An electron and a repulsive charge in a hard sphere with a cubic field

In atomic units and without spin, H = ½p² + 1/r − 0.2(x⁴ + y⁴ + z⁴ − 3x²y² − 3y²z² − 3z²x²) in the continuum ball r < 2, with ψ = 0 at its wall. Enclose E, the lowest level with L_z ≡ 2 mod 4, even parity in y and odd parity in z. Levels are counted within that sector.

Bounds are rounded outwards (lower ones and floors down, upper ones up). Gaps come from the printed numbers.

Split off U = −0.2(x⁴ + y⁴ + z⁴ − 3x²y² − 3y²z² − 3z²x²), which is at least −3.2 in the ball. The rest separates, and local energies bound its first levels:
level | orbital (m) | at least | with U = −3.2
1 | 4f (2) | 6.858 | 3.658
2 | 6h (2) | 11.634 | 8.434
3 | 5f (2) | 14.490 | 11.290

Try f = r³(2 − r)Y(3, 2), where Y(ℓ, m) are normalized spherical harmonics with Condon–Shortley signs, taken real and going as cos mφ.
  (x⁴ + y⁴ + z⁴ − 3x²y² − 3y²z² − 3z²x²)Y(3, 2) = r⁴[−(2/33)Y(3, 2) − (20√11/429)Y(5, 2) + (5√858/858)Y(7, 6) + (0.21412)Y(7, 2)], and ⟨r⁴⟩ = 528/91.
With ⟨½p²⟩ = 55/8 and ⟨1/r⟩ = 11/16, E ≤ 6.875 + 0.6875 + 32/455 ≤ 7.633, and the variance is 23.28. Temple's bound E ≥ ⟨H⟩ − variance/(ρ − ⟨H⟩) needs a floor ρ under level 2 but above ⟨H⟩, and 8.434 is one.

To raise it, replace U by sU − 3.2(1 − s), so that every level rises with s. A floor ρ for one level then stays valid at larger s. There, each negative root of (H − ρ)v = μ(H − ρ)²v in a basis gives a floor ρ + 1/μ for one of the levels below (Lehmann). With 100 polynomials, and each s chosen beforehand from their Ritz values:
s | floor used | new floors, from level 1 | seconds, given the matrices
0.9 | 11.290 for level 3 | 6.575, 11.205 | 0.006
With ρ = 11.205 as the floor for level 2, the single function f gives about 7.6328 − 23.28/3.572, so E ≥ 1.1. Two orthogonal functions, each normalized, do better:
function | row of H | row of H² | coefficient
r³(2 − r)Y(3, 2) | 7.63283, 2.76879 | 81.5422, 131.2704 | 20
r³(2 − r)(r − 3/2)Y(3, 2) | 2.76879, 17.66691 | 131.2704, 564.2939 | −5
That mixture has ⟨H⟩ ≈ 2941.04675/425 ≈ 6.92011, ⟨H²⟩ ≈ 20470.1475/425 ≈ 48.1651 and variance 0.277, so 6.855 ≤ E ≤ 6.921.

Lehmann's lower bound is Temple's for the best mixture. Here it and Ritz's upper bound use polynomials in r, x, y and z that vanish at the wall, and Δ ≈ 4.61 is the distance to level 2.
degree | functions | Lehmann from 8.434 | Lehmann from 11.205 | Ritz | gap/Δ | seconds, given the matrices
4 | 1 | −22 | 1.1 | 7.7 | 1.4 | 0.004
5 | 2 | 6.73 | 6.855 | 6.920 | 0.014 | 0.004
6 | 4 | 6.74 | 6.856 | 6.912 | 0.012 | 0.004
7 | 6 | 6.851 | 6.886 | 6.907 | 0.0046 | 0.004
8 | 10 | 6.863 | 6.889 | 6.901 | 0.0026 | 0.004
10 | 20 | 6.89821 | 6.89843 | 6.89855 | 2.6e-5 | 0.005
12 | 35 | 6.898474 | 6.898511 | 6.898531 | 4.3e-6 | 0.005
14 | 56 | 6.89852837 | 6.898528486 | 6.898528546 | 1.3e-8 | 0.006

The best function has ⟨x⁴ + y⁴ + z⁴ − 3x²y² − 3y²z² − 3z²x²⟩ ≈ −0.135 (f has −0.352), and its largest weights are 0.99820 on Y(3, 2), 0.00109 on Y(5, 2), 4.3e-4 on Y(7, 2), 2.7e-4 on Y(7, 6) and 5.3e-7 on Y(9, 6) (uncertified).

Scaling the applied field:
factor | steps in s | level 2's floor before | after | lower | upper
0.1 | 0 | 11.314 | 11.314 | 6.86351 | 6.86352
0.3 | 1 | 10.674 | 11.599 | 6.87308 | 6.87309
0.7 | 1 | 9.394 | 11.551 | 6.88920 | 6.88921
1 | 1 | 8.434 | 11.205 | 6.89852 | 6.89853
1.3 | 2 | 7.474 | 11.470 | 6.90538 | 6.90539